Rabi model with a Stark term and a Kerr term: lowest level of a sector

A doublet (σz = ±1, σ₊ = σ₋† = |↑⟩⟨↓|) couples to an untruncated oscillator a. In units of a's quantum,
H = a†a + 0.5σz − 0.5σz a†a + 0.5a†²a² + 0.8(a + a†)(σ₊ + σ₋).
Enclose the lowest energy E among the states that H connects to |0,↓⟩ (no quanta).

Bounds are rounded outwards (lower ones down, upper ones up). Gaps, misses and percentage errors come from the printed numbers.

aσ₊ annihilates |0,↓⟩, and a†σ₊ and a†σ₋ alternately generate |0,↓⟩, |1,↑⟩, |2,↓⟩, |3,↑⟩, |4,↓⟩, …. In this chain d(n) = ⟨n|H|n⟩ and β(n) = ⟨n−1|H|n⟩², counting sites from 0.
|2j,↓⟩: d(2j) = 2j − 0.5 + 0.5(2j) + 0.5(2j)(2j−1) = 2j² + 2j − 0.5, β(2j) = 0.64(2j).
|2j+1,↑⟩: d(2j+1) = (2j+1) + 0.5 − 0.5(2j+1) + 0.5(2j+1)(2j) = 2j² + 2j + 1, β(2j+1) = 0.64(2j+1).
Thus d = −0.5, 1, 3.5, 5, 11.5, 13, 23.5, 25, … and β = 0, 0.64, 1.28, 1.92, 2.56, 3.2, 3.84, 4.48, ….

For any weight q > 0, a link can lower the energy by at most qψ(n)² + (β/q)ψ(n−1)², by a completed square. So H ≥ diag R, with R(n) = d(n) − q(n) − β(n+1)/q(n+1) and q(0) = 0. The weights q(2j) = 2(2j) and q(2j+1) = 1.6(2j+1) give
R(2j) = 2j² + 2j − 0.5 − 2(2j) − 0.4 = 2j² − 2j − 0.9,
R(2j+1) = 2j² + 2j + 1 − 1.6(2j+1) − 0.32 = 2j² − 1.2j − 0.92.
So R = −0.9, −0.92, −0.9, −0.12, 3.1, … and E ≥ R(1) = −0.92.

Now keep sites 0 to 4 exact. For the tail, q(2j) = 1.6(2j) and q(2j+1) = 1.6(2j+1) give
R(2j) = 2j² + 2j − 0.5 − 1.6(2j) − 0.4 = 2j² − 1.2j − 0.9,
R(2j+1) = 2j² + 2j + 1 − 1.6(2j+1) − 0.4 = 2j² − 1.2j − 1.
Beyond site 4, R(n) ≥ R(5) = 4.6 ≥ x = −0.904, so there the pivots of H − x, eliminated inwards by p(n) = d(n) − x − β(n+1)/p(n+1), are at least q(n). From q(5) = 8, rounding down:
p(4): 12.404 − 3.2/8 → 12.004
p(3): 5.904 − 2.56/12.004 → 5.69
p(2): 4.404 − 1.92/5.69 → 4.066
p(1): 1.904 − 1.28/4.066 → 1.589
p(0): 0.404 − 0.64/1.589 → 0.001
All are positive, so E ≥ −0.904. The state ψ = (20, −10, 3, −1) has Σψ² = 510 and Σdψ² = −200 + 100 + 31.5 + 5 = −63.5, and the links subtract 2(200√0.64 + 30√1.28 + 3√1.92) ≥ 396.19, so ⟨H⟩ ≤ (−63.5 − 396.19)/510 ≤ −0.901.

The coupling lowers the level by S = d(0) − E ≈ 0.403. Each row is a separate certificate, whose pivots keep more digits than the worked ones.
last site kept | lower (pivots) | upper (chain cut there) | gap/S | time
1 | −0.921 | −0.846 | 0.19 | 3 ms
2 | −0.9040 | −0.8982 | 0.014 | 3 ms
3 | −0.90317 | −0.90279 | 9.4e-4 | 4 ms
4 | −0.9029861 | −0.9029797 | 1.6e-5 | 4 ms
5 | −0.90298344 | −0.90298333 | 2.7e-7 | 3 ms
6 | −0.9029833739 | −0.9029833731 | 2.0e-9 | 3 ms

The bound −0.92 misses by 4.2% of S, of which 98.7% is ⟨R⟩ − R(1) and 1.3% the dropped squares. Uncertified, ⟨a†a⟩ ≈ 0.233 and ⟨σz⟩ ≈ −0.600.

Second-order perturbation theory about site 0 gives −0.5 − 0.64/1.5 ≈ −0.92667, which is too low by 5.9% of S. Fourth order adds (0.64/1.5²)(0.64/1.5 − 1.28/4) ≈ 0.03034, and the sum, −0.89633, is too high by 1.7% of S. Without the odd links (rotating-wave approximation) the lowest level is the unpaired |0,↓⟩, at −0.5, which is too high by 100% of S.

With the couplings scaled by λ, new round weights, and the miss and S taken from each row's upper bound:
λ | bound from the least R | E | its miss/S
0.25 | −0.53200 | [−0.52656, −0.52655] | 21%
0.5 | −0.6280 | [−0.6049, −0.6048] | 22%
1.5 | −1.4000 | [−1.3640, −1.3639] | 4.2%
2 | −2.100 | [−1.964, −1.963] | 9.4%
3 | −3.880 | [−3.507, −3.506] | 12%